Supersymmetric fermions on a graph of seven sites and nine bonds

Spinless fermions may not occupy both ends of a bond, and the bonds are 1–2, 1–3, 2–3, 2–4, 3–5, 4–6, 4–7, 5–6, 5–7. Pᵢ projects on the states with all neighbours of i empty, and H = Σᵢ λᵢ²Pᵢ + Σ λᵢλⱼ(Pᵢc†ᵢcⱼPⱼ + h.c.), the second sum over bonds. Find the lowest eigenvalue E₀, and the particle numbers N at which it occurs, for
  (a) λ = (2, 3, 3, 2, 1, 2, 1)
  (b) λ = (1, 1, 1, 1, 1, 1, 1)
  (c) λ = (3, 1, 1, 3, 3, 1, 1)
  (d) λ = (3, 1, 1, 1, 1, 1, 1)

(a) Q = Σ λᵢcᵢPᵢ has Q² = 0 and QQ† + Q†Q = H. So H ≥ 0, and Q pairs every state of positive energy with one of the other parity. Counting configurations by N gives Witten's index 1 − 7 + 12 − 4 = 2, so E₀ = 0. With kets listing the occupied sites, created in ascending order, Q|i⟩ = λᵢ|∅⟩ and
  Q|14⟩ = −2|1⟩ + 2|4⟩; Q|15⟩ = −|1⟩ + 2|5⟩; Q|16⟩ = −2|1⟩ + 2|6⟩; Q|17⟩ = −|1⟩ + 2|7⟩; Q|25⟩ = −|2⟩ + 3|5⟩; Q|26⟩ = −2|2⟩ + 3|6⟩; Q|27⟩ = −|2⟩ + 3|7⟩; Q|34⟩ = −2|3⟩ + 3|4⟩; Q|36⟩ = −2|3⟩ + 3|6⟩; Q|37⟩ = −|3⟩ + 3|7⟩; Q|45⟩ = −|4⟩ + 2|5⟩; Q|67⟩ = −|6⟩ + 2|7⟩
  Q|145⟩ = |14⟩ − 2|15⟩ + 2|45⟩; Q|167⟩ = |16⟩ − 2|17⟩ + 2|67⟩; Q|267⟩ = |26⟩ − 2|27⟩ + 3|67⟩; Q|367⟩ = |36⟩ − 2|37⟩ + 3|67⟩
On N = 1 to 3, Q has the ranks 1, 6, 4, whatever the λ, as rescaling each ket by the product of its λᵢ shows. A sector has as many zero-energy states as configurations, minus the ranks of Q into it and out of it. At N = 2 the number of zero-energy states is 12 − 6 − 4 = 2, such as 10|14⟩ + 25|15⟩ − 18|16⟩ − 9|17⟩ − 30|25⟩ + 12|26⟩ + 6|27⟩ + 20|45⟩. On that state Q gives the coefficients −20 − 25 + 36 + 9 on |1⟩, 30 − 24 − 6 on |2⟩, 20 − 20 on |4⟩, 50 − 90 + 40 on |5⟩, −36 + 36 on |6⟩, −18 + 18 on |7⟩, and Q† gives 10 − 50 + 40 on |145⟩, −18 + 18 on |167⟩, 12 − 12 on |267⟩. All these sums vanish. So E₀ = 0, and it occurs only at N = 2.

(b) Now
  Q|14⟩ = −|1⟩ + |4⟩; Q|15⟩ = −|1⟩ + |5⟩; Q|16⟩ = −|1⟩ + |6⟩; Q|17⟩ = −|1⟩ + |7⟩; Q|25⟩ = −|2⟩ + |5⟩; Q|26⟩ = −|2⟩ + |6⟩; Q|27⟩ = −|2⟩ + |7⟩; Q|34⟩ = −|3⟩ + |4⟩; Q|36⟩ = −|3⟩ + |6⟩; Q|37⟩ = −|3⟩ + |7⟩; Q|45⟩ = −|4⟩ + |5⟩; Q|67⟩ = −|6⟩ + |7⟩
  Q|145⟩ = |14⟩ − |15⟩ + |45⟩; Q|167⟩ = |16⟩ − |17⟩ + |67⟩; Q|267⟩ = |26⟩ − |27⟩ + |67⟩; Q|367⟩ = |36⟩ − |37⟩ + |67⟩
On N = 1 to 3, Q has the ranks 1, 6, 4. At N = 2 the number of zero-energy states is 12 − 6 − 4 = 2, such as 2|14⟩ + 2|15⟩ − 2|16⟩ − 2|17⟩ − 2|25⟩ + |26⟩ + |27⟩ − 2|34⟩ + |36⟩ + |37⟩. On that state Q gives the coefficients −2 − 2 + 2 + 2 on |1⟩, 2 − 1 − 1 on |2⟩, 2 − 1 − 1 on |3⟩, 2 − 2 on |4⟩, 2 − 2 on |5⟩, −2 + 1 + 1 on |6⟩, −2 + 1 + 1 on |7⟩, and Q† gives 2 − 2 on |145⟩, −2 + 2 on |167⟩, 1 − 1 on |267⟩, 1 − 1 on |367⟩. All these sums vanish. So E₀ = 0, and it occurs only at N = 2.

(c) Now
  Q|14⟩ = −3|1⟩ + 3|4⟩; Q|15⟩ = −3|1⟩ + 3|5⟩; Q|16⟩ = −|1⟩ + 3|6⟩; Q|17⟩ = −|1⟩ + 3|7⟩; Q|25⟩ = −3|2⟩ + |5⟩; Q|26⟩ = −|2⟩ + |6⟩; Q|27⟩ = −|2⟩ + |7⟩; Q|34⟩ = −3|3⟩ + |4⟩; Q|36⟩ = −|3⟩ + |6⟩; Q|37⟩ = −|3⟩ + |7⟩; Q|45⟩ = −3|4⟩ + 3|5⟩; Q|67⟩ = −|6⟩ + |7⟩
  Q|145⟩ = 3|14⟩ − 3|15⟩ + 3|45⟩; Q|167⟩ = |16⟩ − |17⟩ + 3|67⟩; Q|267⟩ = |26⟩ − |27⟩ + |67⟩; Q|367⟩ = |36⟩ − |37⟩ + |67⟩
On N = 1 to 3, Q has the ranks 1, 6, 4. At N = 2 the number of zero-energy states is 12 − 6 − 4 = 2, such as 2|14⟩ + 2|15⟩ − 6|16⟩ − 6|17⟩ − 6|25⟩ + 9|26⟩ + 9|27⟩ − 6|34⟩ + 9|36⟩ + 9|37⟩. On that state Q gives the coefficients −6 − 6 + 6 + 6 on |1⟩, 18 − 9 − 9 on |2⟩, 18 − 9 − 9 on |3⟩, 6 − 6 on |4⟩, 6 − 6 on |5⟩, −18 + 9 + 9 on |6⟩, −18 + 9 + 9 on |7⟩, and Q† gives 6 − 6 on |145⟩, −6 + 6 on |167⟩, 9 − 9 on |267⟩, 9 − 9 on |367⟩. All these sums vanish. So E₀ = 0, and it occurs only at N = 2.

(d) Now
  Q|14⟩ = −|1⟩ + 3|4⟩; Q|15⟩ = −|1⟩ + 3|5⟩; Q|16⟩ = −|1⟩ + 3|6⟩; Q|17⟩ = −|1⟩ + 3|7⟩; Q|25⟩ = −|2⟩ + |5⟩; Q|26⟩ = −|2⟩ + |6⟩; Q|27⟩ = −|2⟩ + |7⟩; Q|34⟩ = −|3⟩ + |4⟩; Q|36⟩ = −|3⟩ + |6⟩; Q|37⟩ = −|3⟩ + |7⟩; Q|45⟩ = −|4⟩ + |5⟩; Q|67⟩ = −|6⟩ + |7⟩
  Q|145⟩ = |14⟩ − |15⟩ + 3|45⟩; Q|167⟩ = |16⟩ − |17⟩ + 3|67⟩; Q|267⟩ = |26⟩ − |27⟩ + |67⟩; Q|367⟩ = |36⟩ − |37⟩ + |67⟩
On N = 1 to 3, Q has the ranks 1, 6, 4. At N = 2 the number of zero-energy states is 12 − 6 − 4 = 2, such as 2|14⟩ + 2|15⟩ − 2|16⟩ − 2|17⟩ − 6|25⟩ + 3|26⟩ + 3|27⟩ − 6|34⟩ + 3|36⟩ + 3|37⟩. On that state Q gives the coefficients −2 − 2 + 2 + 2 on |1⟩, 6 − 3 − 3 on |2⟩, 6 − 3 − 3 on |3⟩, 6 − 6 on |4⟩, 6 − 6 on |5⟩, −6 + 3 + 3 on |6⟩, −6 + 3 + 3 on |7⟩, and Q† gives 2 − 2 on |145⟩, −2 + 2 on |167⟩, 3 − 3 on |267⟩, 3 − 3 on |367⟩. All these sums vanish. So E₀ = 0, and it occurs only at N = 2.